Free energy of a spin-1 Heisenberg cluster of seven sites

Quantum spins a, b, c, d, e, f, g of size 1 have H = ΣJ S·S′ = −(a·e + b·c) + b·d + b·e + c·f + c·g. With ħ and Boltzmann's constant 1, bound F = −T ln Z at T = 1.

Bounds are rounded outwards (lower ones down, upper ones up), and the gaps between them come from the printed numbers.

There are 3⁷ = 2187 states. With X = S(S + 1) = 2, the means mₙ of Hⁿ over them are m₁ = 0, m₂ = ΣJ²XX′/3 = (2×2² + 4×2²)/3 = 8 and, with no triangles, m₃ = −ΣJ³XX′/6 = −(−2×2² + 4×2²)/6 = −4/3. Exact integer traces give the next ones as 1472/9, −260/3, 43096/9, −134596/27.

Adding angular momenta, −a·e ≥ −1, −b·c ≥ −1, b·(d + e) ≥ −3 and c·(f + g) ≥ −3, so H ≥ −8. Likewise −a·e ≤ 2, −b·c ≤ 2, b·(d + e) ≤ 2 and c·(f + g) ≤ 2, so H ≤ 8.

Z/2187 is the mean over the spectrum of φ(x) = exp(−x), whose derivatives alternate in sign. A Gauss, Radau or Lobatto rule replaces the spectrum by a few weighted nodes with the same first K moments. It fixes none, one or both of those two ends as nodes, and the others are the roots of an orthogonal polynomial. By Hermite's remainder it overestimates Z if it has a node at −8, and otherwise underestimates it.
K = 2: Radau gives (1/9) φ(−8) + (8/9) φ(1) ≈ 331.22 + 0.33, so F ≥ −13.495.
   Radau gives (8/9) φ(−1) + (1/9) φ(8) ≈ 2.416 + 4×10⁻⁵, so F ≤ −8.572.
K = 3: Lobatto gives (43/674) φ(−8) + 0.8750 φ(1/42) + (41/670) φ(8) ≈ 190.18 + 0.85 + 2×10⁻⁵, so F ≥ −12.943.
   Gauss, from the roots of 6x² + x − 48, gives 0.4853 φ((−1 − √1153)/12) + 0.5147 φ((−1 + √1153)/12) ≈ 8.935 + 0.033, so F ≤ −9.883.
K = 4: Radau, from the roots of 246x² − 406x − 1521, gives 0.025585 φ(−8) + 0.6016 φ(−1.795) + 0.3728 φ(3.445) ≈ 76.27 + 3.62 + 0.01, so F ≥ −12.072.
   Radau, from the roots of 258x² + 490x − 1617, gives 0.3505 φ(−3.627) + 0.6257 φ(1.728) + 0.02376 φ(8) ≈ 13.18 + 0.11 + 8×10⁻⁶, so F ≤ −10.277.
K = 5: Lobatto, from the roots of 98775x² + 1974x − 614647, gives 0.016696 φ(−8) + 0.47847 φ(−2.505) + 0.49076 φ(2.485) + 0.014072 φ(8) ≈ 49.77 + 5.86 + 0.04 + 5×10⁻⁶, so F ≥ −11.710.
   Gauss, from the roots of x³ + 0.4907x² − 20.36x − 2.592, gives 0.1800 φ(−4.703) + 0.6071 φ(−0.1270) + 0.2129 φ(4.339) ≈ 19.85 + 0.69 + 0.003, so F ≤ −10.712.
K = 6: Radau, from the roots of x³ − 1.9474x² − 16.339x + 12.483, gives 0.008978 φ(−8) + 0.2899 φ(−3.584) + 0.5534 φ(0.7247) + 0.1477 φ(4.806) ≈ 26.76 + 10.44 + 0.27 + 0.001, so F ≥ −11.314.
   Radau, from the roots of x³ + 2.6578x² − 16.247x − 16.175, gives 0.12450 φ(−5.1884) + 0.5514 φ(−0.9069) + 0.3171 φ(3.437) + 0.007006 φ(8) ≈ 22.31 + 1.37 + 0.01 + 2×10⁻⁶, so F ≤ −10.855.

Twenty traces took 3 s. Gaps are relative to −T ln 2187 − F, which is 3.36 at the last row's midpoint, and some odd K are skipped.
K | F ≥ | F ≤ | gap
6 | −11.314 | −10.855 | 14%
7 | −11.185 | −10.977 | 6.2%
8 | −11.089 | −11.013 | 2.3%
9 | −11.066 | −11.037 | 0.86%
10 | −11.0513 | −11.0427 | 0.26%
12 | −11.04694 | −11.04624 | 0.021%
14 | −11.046560 | −11.046520 | 0.0012%
16 | −11.0465384 | −11.0465365 | 5.7×10⁻⁵%
For the lower bound at K = 6, the bond-by-bond floor −10 gives −11.765, and the floor −7.46 from a certified diagonalization gives −11.223.

Lieb's coherent-state bounds put Z/2187 between those of classical spins of lengths S and S + 1. On this tree they are products of sinh(u)/u over bonds, where u is |J|/T times the two lengths. The shorter spins have u = 1 (×6) and the longer ones 4 (×6), so −19.22 ≤ F ≤ −8.65.

The susceptibility has χT = tr M²e^(−H/T)/Z, with M = ΣSᶻ. The same rules bound that trace, on the spectrum weighted by M², and it is divided by the opposite bound on Z. The mean of M² over all states is ΣX/3 = 14/3, that of M²H is (2/9)ΣJXX′ = 16/9, and higher powers of H give 280/9, 536/27, 44920/81, 43192/243. With K = 12:
T | F ≥ | F ≤ | χT ≥ | χT ≤
4 | −31.757 | −31.756 | 4.083 | 4.084
2 | −17.298 | −17.297 | 3.465 | 3.466
1 | −11.047 | −11.046 | 2.861 | 2.867
1/2 | −8.82 | −8.75 | 2.66 | 3.37
1/4 | −8.27 | −7.88 | 0.80 | 15.08